Be³⁺ in a spherical cavity with a Robin wall: Temple and Lehmann bounds

In atomic units, H = −½∇² − 4/r acts in the 3D continuum region r < 1, with ∂ψ/∂r = −½ψ at r = 1. Enclose E, the lowest level with ℓ = 1. Levels are counted within that sector.

Bounds, including intermediate ones, are rounded outwards (lower ones down, upper ones up). Gaps and percentages come from the printed numbers.

If E < ρ ≤ E₂, the second level, then (H − E)(H − ρ) ≥ 0. That gives Temple's E ≥ ⟨H⟩ − variance/(ρ − ⟨H⟩) whenever ⟨H⟩ < ρ. A polynomial with one node whose local energy Hψ/ψ is proved to exceed 9.3 shows that E₂ does too. Rounding down, take ρ = 9.

Put r = x and write the radial function as r f(x). On 0 < x < 1,
  Hf = [−x f″ − 4f′ − 8f]/(2x).
The measure is x⁴ dx, and f needs f′(1) = −(3/2)f(1). The first three basis functions are
  f₁ = 5 − 3x,  Hf₁ = −14/x + 12
  f₂ = 7x − 5x²,  Hf₂ = −14/x − 3 + 20x
  f₃ = 9x² − 7x³,  Hf₃ = −45 + 27x + 28x²
i, j | ⟨fᵢ, fⱼ⟩ | ⟨fᵢ, Hfⱼ⟩ | ⟨Hfᵢ, Hfⱼ⟩
1, 1 | 9/7 | −31/10 | 152/15
1, 2 | 191/168 | −263/105 | 319/30
2, 2 | 37/36 | −188/105 | 1394/105
1, 3 | 85/84 | −29/14 | 317/30
2, 3 | 67/72 | −649/504 | 1597/105
3, 3 | 47/55 | −99/140 | 1276/63

Alone, f₁ has ⟨H⟩ = −217/90 ≈ −2.4111 and variance 2.068. Subtracting 2.068/11.41 ≈ 0.1812 gives E ≥ −2.593.
The 2×2 secular equation 815ε² − 5848ε − 20416 = 0 has roots −2.5703 and 9.7459 (rounded up), so E ≤ −2.5703. Lehmann's vector, which maximizes the Temple bound, is near
  f = 3f₁ − f₂ = 15 − 16x + 5x²,
  Hf = −28/x + 39 − 20x,
with ⟨H⟩ = −9237/3640 ≈ −2.53764 and variance 0.6005. Subtracting 0.6005/11.54 ≈ 0.05204 gives E ≥ −2.5897.
The 3×3 secular equation 270ε³ − 11009ε² + 56012ε + 222266 = 0 has roots −2.5786, 9.4036 and 33.950 (rounded up), so E ≤ −2.5786. Lehmann's vector is near
  f = 8f₁ − 7f₂ + 2f₃ = 40 − 73x + 53x² − 14x³,
  Hf = −14/x + 27 − 86x + 56x²,
with ⟨H⟩ ≈ −2.5675 and variance 0.1435. Subtracting 0.1435/11.57 ≈ 0.0124 gives E ≥ −2.5799.

More polynomials close the gap, which is given relative to Δ = E₂ − E ≈ 12.0:
functions | Ritz upper | Temple with Ritz's vector | Lehmann lower | gap/Δ | seconds
1 | −2.41 | −2.60 | −2.60 | 0.016 | 0.002
2 | −2.570 | −2.599 | −2.589 | 0.0016 | 0.003
3 | −2.5786 | −2.5803 | −2.5799 | 1.1e-4 | 0.003
4 | −2.578854 | −2.578903 | −2.578897 | 3.6e-6 | 0.004
6 | −2.5788585877 | −2.5788585975 | −2.5788585956 | 6.6e-10 | 0.006

At ρ = 9, raising the lower bound from −2.5799 to −2.5788585956 closes 80% of the 3-function gap.

Local-energy bounds on the lowest level at four values of ℓ:
ℓ | lower | upper
0 | −8.342 | −8.341
1 | −2.579 | −2.578
2 | 1.491 | 1.492
3 | 6.456 | 6.457
So E lies above the lowest level of ℓ = 0, and below every level of ℓ = 2 and 3.